Spin-3/2 Ising model on the compressed body-centred tetragonal lattice, with J₁, J₂ and D

The infinite compressed body-centred tetragonal lattice consists of the integer points (x, y, z) with all three coordinates even or all odd, with metric R² = 2x² + 2y² + z². Each site has a doubled spin S = ±1 or ±3, and H = Σ J SᵢSⱼ + Σ D Sᵢ², counting each pair once, with couplings labelled by symmetry class.

class | R² | example | pairs per site
1 | 4 | (0,0,0) to (0,0,2) | 1
2 | 5 | (0,0,0) to (1,1,1) | 4

Bound the ground-state energy per site, E₀, for (J₁, J₂, D) = (10, −8, 21), (5, −3, 8), (3, 2, 5) and (2, −1, 1).

With spatial averages Q = ⟨S²⟩ and C = ⟨SᵢSⱼ⟩, the energy per site is E = J₁C₁ + 4J₂C₂ + DQ. An inequality that holds in every state of a small cluster can be averaged over all the cluster's symmetry images. That makes it a linear constraint on these moments in any configuration, periodic or not. Below, a, b, c, … are the values on a cluster's sites, in order, and brackets give the classes of their pairs. Each step adds a constraint that the last optimum violates, and minimizes E again. The steps were picked from a wider search, with the final certificate known.

For (10, −8, 21), E = 21Q + 10C₁ − 32C₂. Term by term, E ≥ −357 at the moments (Q, C₁, C₂) = (1, −9, 9).
On the pair a (0,0,0), b (1,1,1) [in class 2], ⟨(b−a)²⟩ = 2Q − 2C₂, so L₁ = Q − C₂ ≥ 0. It was −8 at the last optimum; now linear programming gives E ≥ −189 at (9, −9, 9).
On the triangle a (0,0,0), b (1,1,1), c (0,0,2) [ac in class 1; ab, bc in 2], ⟨(2a−3b+2c)²⟩ = 17Q + 8C₁ − 24C₂ ≥ 1, as the sum is odd, so L₂ = −1 + 17Q + 8C₁ − 24C₂ ≥ 0. It was −136; now E ≥ −19 at (9, 8, 9).
On the sites of L₂, ⟨(a−2b+c)²⟩ = 6Q + 2C₁ − 8C₂, so L₃ = 3Q + C₁ − 4C₂ ≥ 0. It was −1; now E ≥ −17 at (9, 5, 8).
On the sites of L₂, 3a² + 9b² + 3c² − 12ab + 8ac − 12bc ≥ −9 in all 4³ states, so L₄ = 9 + 15Q + 8C₁ − 24C₂ ≥ 0. It was −8; now E ≥ −9 at (5, 3, 9/2).
The certificate is E + 9 = 2L₃ + L₄, in which no term is negative. From above, a search of periodic cells suggests S = +3 everywhere. Per cell SᵢSⱼ sums to 9 over 1 and 36 over 4 pairs, and the moments are (9, 9, 9), so E₀ = −9.
Relative to the ordering energy (a uniformly random configuration’s energy minus this one’s), 105 + 9 = 114, the gap went 305%, 158%, 8.8%, 7.0%, 0, and dropping one constraint reopens it to 0.88% (L₃) or 7.0% (L₄).

For (5, −3, 8), E = 8Q + 5C₁ − 12C₂. With L₁ to L₄, E ≥ −11 at (5, −9, 1/2).
On the sites of L₂, (a−b+c)² ≥ 1 gives L₅ = −1 + 3Q + 2C₁ − 4C₂ ≥ 0. It was −6; now E ≥ −3 at (9, −3, 5).
On the sites of L₂, −ab + ac − bc ≥ −9 in all 4³ states, so L₆ = 9 + C₁ − 2C₂ ≥ 0. It was −4; now E ≥ −7/3 at (19/3, −1, 4).
On a (0,0,−2), b (1,1,−1), c (0,0,0), d (1,1,1), e (0,0,2), add these lines, whose means follow the arrows:
  9(b² + c² + d²) + 3(a² + e²) → 33Q
  8(ac + ce) + 6bd → 22C₁
  −12(ab + de) − 18(bc + cd) → −60C₂
Over 4⁵ states the least sum is −45, so L₇ = 45 + 33Q + 22C₁ − 60C₂ ≥ 0. It was −8; now E ≥ −2 at (5, 0, 7/2).
The certificate is E + 2 = (1/6)L₄ + (11/8)L₅ + (1/24)L₇. Take S = −3 where z ≡ 0, 1 mod 8; S = +3 for 4, 5; S = −1 for 2, 7; otherwise S = +1 (8-site cell). Per cell SᵢSⱼ sums to 0 over 8 and 112 over 32 pairs, which matches the optimum, so E₀ = −2.
Relative to the ordering energy, 40 + 2 = 42, the gap went 21%, 2.4%, 0.79%, 0, and dropping one constraint reopens it to 19% (L₅) or 0.79% (L₇). Dropping just L₄ costs nothing. For general couplings the multipliers are (2D − 3J₁)/6 on L₄, (9J₁ + 22J₂ + 4D)/8 on L₅ and (3J₁ − 6J₂ − 4D)/24 on L₇. Varying J₂ alone, the proof holds for −7/2 ≤ J₂ ≤ −17/6. Below −7/2 the structure is beaten by S = +3 everywhere, with moments (9, 9, 9).

For (3, 2, 5), E = 5Q + 3C₁ + 8C₂. With L₁ to L₇, E ≥ −94 at (1, −9, −9).
On the sites of L₁, ⟨(a+b)²⟩ = 2Q + 2C₂, so L₈ = Q + C₂ ≥ 0. It was −8; now E ≥ −54 at (9, −9, −9).
On the sites of L₂, (2a+3b+2c)² ≥ 1 gives L₉ = −1 + 17Q + 8C₁ + 24C₂ ≥ 0. It was −136; now E ≥ −26/3 at (9, −9, −10/3).
On the sites of L₂, (a+b+c)² ≥ 1 gives L₁₀ = −1 + 3Q + 2C₁ + 4C₂ ≥ 0. It was −16/3; now E ≥ −6 at (9, −1, −6).
On the sites of L₂, ab + ac + bc ≥ −9 in all 4³ states, so L₁₁ = 9 + C₁ + 2C₂ ≥ 0. It was −4; now E ≥ −4 at (19/3, −1/3, −13/3).
On the sites of L₂, 3a² + 9b² + 3c² + 12ab + 8ac + 12bc ≥ −9 in all 4³ states, so L₁₂ = 9 + 15Q + 8C₁ + 24C₂ ≥ 0. It was −8/3; now E ≥ −10/3 at (19/3, −1, −4).
On the sites of L₇, add:
  9(b² + c² + d²) + 3(a² + e²) → 33Q
  8(ac + ce) + 6bd → 22C₁
  18(bc + cd) + 12(ab + de) → 60C₂
Over 4⁵ states the least sum is −45, so L₁₃ = 45 + 33Q + 22C₁ + 60C₂ ≥ 0. It was −8; now E ≥ −3 at (5, 0, −7/2).
The certificate is E + 3 = (3/8)L₁₀ + (1/6)L₁₂ + (1/24)L₁₃. Take S = −3 where z ≡ 0, 3 mod 8; S = +3 for 4, 7; S = −1 for 5, 6; otherwise S = +1 (8-site cell). Per cell SᵢSⱼ sums to 0 over 8 and −112 over 32 pairs, which matches the optimum, so E₀ = −3.
Relative to the ordering energy, 25 + 3 = 28, the gap went 325%, 182%, 20%, 11%, 3.6%, 1.2%, 0, and dropping one constraint reopens it to 4.2% (L₁₀) or 1.2% (L₁₃). Dropping just L₁₂ costs nothing. The simpler choice of S = −3 where z ≡ 0 mod 3; S = +3 for 1; otherwise S = +1 (3-site cell) has moments (19/3, −3, −3), so the certificate's nonzero terms are L₁₂ = 8 and L₁₃ = 8, and it lies (1/6)·8 + (1/24)·8 = 5/3 above the lower bound.

For (2, −1, 1), E = Q + 2C₁ − 4C₂. With L₁ to L₁₃, E ≥ −35/3 at (19/3, −9, 0).
The certificate is E + 35/3 = (1/3)L₅ + (4/3)L₆. Take S = −1 where z ≡ 0 mod 6; S = +1 for 3; S = −3 for 4, 5; otherwise S = +3 (6-site cell). Per cell SᵢSⱼ sums to −18 over 6 and 72 over 24 pairs, and the moments are (19/3, −3, 3), so E₀ = −35/3.
Relative to the ordering energy, 5 + 35/3 = 50/3, dropping one constraint reopens the gap to 8.6% (L₅) or 32% (L₆). In this structure (0,0,0) and (1,1,3) and their periodic copies can each change at no cost, and no two share a term, so the residual entropy is at least (1/3) ln 2 per site.

The searches whose results were kept took 0.2 s.